A one-dimensional cluster A₃B₂ with contact forces

The real line holds three bosons A of mass 1 and two bosons B of mass 9. H = Σpᵢ²/2mᵢ + Σgᵢⱼδ(xᵢ − xⱼ) over ten pairs (ħ = 1), where g(AA) = −3, g(AB) = −3 and g(BB) = −2. Is A₃B₂ stable, and where is the bottom E of its spectrum?

Decimal bounds, including those on the margin of stability, are rounded outwards (lower ones down, upper ones up). Percentages come from the printed bounds.

A pair of reduced mass μ has the cusp exp(−κ|x|), with κ = −μg: κ(AA) = 3 × 1/2 = 3/2, κ(AB) = 3 × 9/10 = 27/10 and κ(BB) = 2 × 9/2 = 9. So A₂ is bound at −½ × 3/2 × 3 = −9/4, AB is bound at −½ × 27/10 × 3 = −81/20 and B₂ is bound at −½ × 9 × 2 = −9.

Hall–Post: the internal kinetic energy is the sum of the pairs' relative ones with weights (mᵢ + mⱼ)/21, and each weight divides that pair's energy. That gives E ≥ −3 × (9/4)/(2/21) − 6 × (81/20)/(10/21) − 9/(6/7) = −26481/200 = −132.4050.

Barta: E is at least the least Hψ/ψ of any positive ψ. The product ψ of the ten cusps cancels every δ, and decays in each gap at the rate a = Σκ of the pairs spanning it. With vᵢ = −∂ᵢ ln ψ/mᵢ, the six orderings up to reflection have
ordering | a | v | Hψ/ψ = −Σ½mv² | probability, rounded to sum to 1
AAABB | 42/5, 69/5, 81/5, 171/10 | −42/5, −27/5, −12/5, −1/10, 19/10 | −882/25 − 729/50 − 72/25 − 9/200 − 3249/200 = −6903/100 | 0.2128
AABAB | 42/5, 69/5, 201/10, 171/10 | −42/5, −27/5, −7/10, 3, 19/10 | −882/25 − 729/50 − 441/200 − 9/2 − 3249/200 = −7281/100 | 0.1715
AABBA | 42/5, 69/5, 201/10, 42/5 | −42/5, −27/5, −7/10, 13/10, 42/5 | −882/25 − 729/50 − 441/200 − 1521/200 − 882/25 = −1899/20 | 0.3491
ABAAB | 42/5, 201/10, 201/10, 171/10 | −42/5, −13/10, 0, 3, 19/10 | −882/25 − 1521/200 − 9/2 − 3249/200 = −6363/100 | 0.1178
ABABA | 42/5, 201/10, 201/10, 42/5 | −42/5, −13/10, 0, 13/10, 42/5 | −882/25 − 1521/200 − 1521/200 − 882/25 = −8577/100 | 0.1199
BAAAB | 171/10, 201/10, 201/10, 171/10 | −19/10, −3, 0, 3, 19/10 | −3249/200 − 9/2 − 9/2 − 3249/200 = −4149/100 | 0.0289
The least value, in AABBA, proves E ≥ −1899/20 = −94.9500. The probabilities go as 1/Πa, halved for ABABA and BAAAB with no separate mirror image, and averaging with their unrounded values gives E ≤ −79.3023.

The v need not be a gradient. Squaring ∂ᵢ + mᵢvᵢ proves E ≥ −max Σ½mv² whenever the separation speeds of two neighbours, before and after their exchange, add up to at least −2g: 6 for AA, 6 for AB and 4 for BB. The optimum rounds to this, with v reversed and negated in mirror images.
ordering | v | Σ½mv²
AAABB | −8.99, −5.99, −2.99, 0, 2 | 80.82015
AABAB | −8.52, −5.52, −0.93, 2.08, 2.27 | 80.7737
AABBA | −8.06, −5.06, −0.67, 1.33, 7.14 | 80.7535
ABAAB | −8.06, −1.88, −0.47, 2.53, 2.55 | 80.95875
ABABA | −7.59, −1.61, 0, 1.61, 7.59 | 80.937
BAAAB | −2.82, −3, 0, 3, 2.82 | 80.5716
In AABBA, for instance, AA has 2 × 3 = 6, AB has 4.39 + 1.61 = 6 with ABABA, BB has 2 × 2 = 4 and BA has 5.81 + 0.19 = 6 with AABAB. Hence E ≥ −80.95875.

For an upper bound, let the rate in a gap depend freely on the two groups that it separates: a = 8 for A–A₂B₂, 19 for B–A₃B, 13.5 for A₂–AB₂, 21.2 for AB–A₂B and 16.8 for B₂–A₃.
ordering | probability, rounded to sum to 1 | v | Σ½mv² | contacts Σga
AAABB | 0.2047 | −8, −5.5, −3.3, −11/45, 19/9 | 72.89 | −24 − 40.5 − 50.4 − 38 = −152.9
AABAB | 0.1622 | −8, −5.5, −77/90, 2.2, 19/9 | 72.89 | −24 − 40.5 − 63.6 − 57 = −185.1
AABBA | 0.3853 | −8, −5.5, −77/90, 22/15, 8 | 92.10 | −24 − 40.5 − 42.4 − 24 = −130.9
ABAAB | 0.1033 | −8, −22/15, 0, 2.2, 19/9 | 64.16 | −24 − 63.6 − 63.6 − 57 = −208.2
ABABA | 0.1227 | −8, −22/15, 0, 22/15, 8 | 83.36 | −24 − 63.6 − 63.6 − 24 = −175.2
BAAAB | 0.0218 | −19/9, −2.2, 0, 2.2, 19/9 | 44.95 | −57 − 63.6 − 63.6 − 57 = −241.2
The unrounded entries give E ≤ −79.9490, and sums of 3, 8 and 24 such functions, with identical particles told apart and then symmetrized, give −80.0660, −80.2128 and −80.2873 (4.7 s).

Against E ≤ −80.2873, relative gaps are 65% for Hall–Post, 18% for Barta and 0.65% for the unrounded v, whose bound is −80.8078 (9 ms). Uncertified, the optimum's multipliers (and the trial state) give probability 0.432 (0.404) to AABBA, 0.189 (0.196) to AAABB and 0.151 (0.158) to AABAB, the trial state's three likeliest orderings, while ⟨δ⟩ is 4.08 (4.01) for AA, 5.64 (5.58) for AB and 11.67 (11.90) for BB.

The same bound on the fragments gives thresholds of at least −46.0341 for A + A₂B₂, at least −31.7813 for B + A₃B, at least −25.0971 for A₂ + AB₂, −18 for B₂ + A₃ and at least −17.9443 for AB + A₂B. So A₃B₂ is stable, by at least 34.2532, or about 43% of |E|.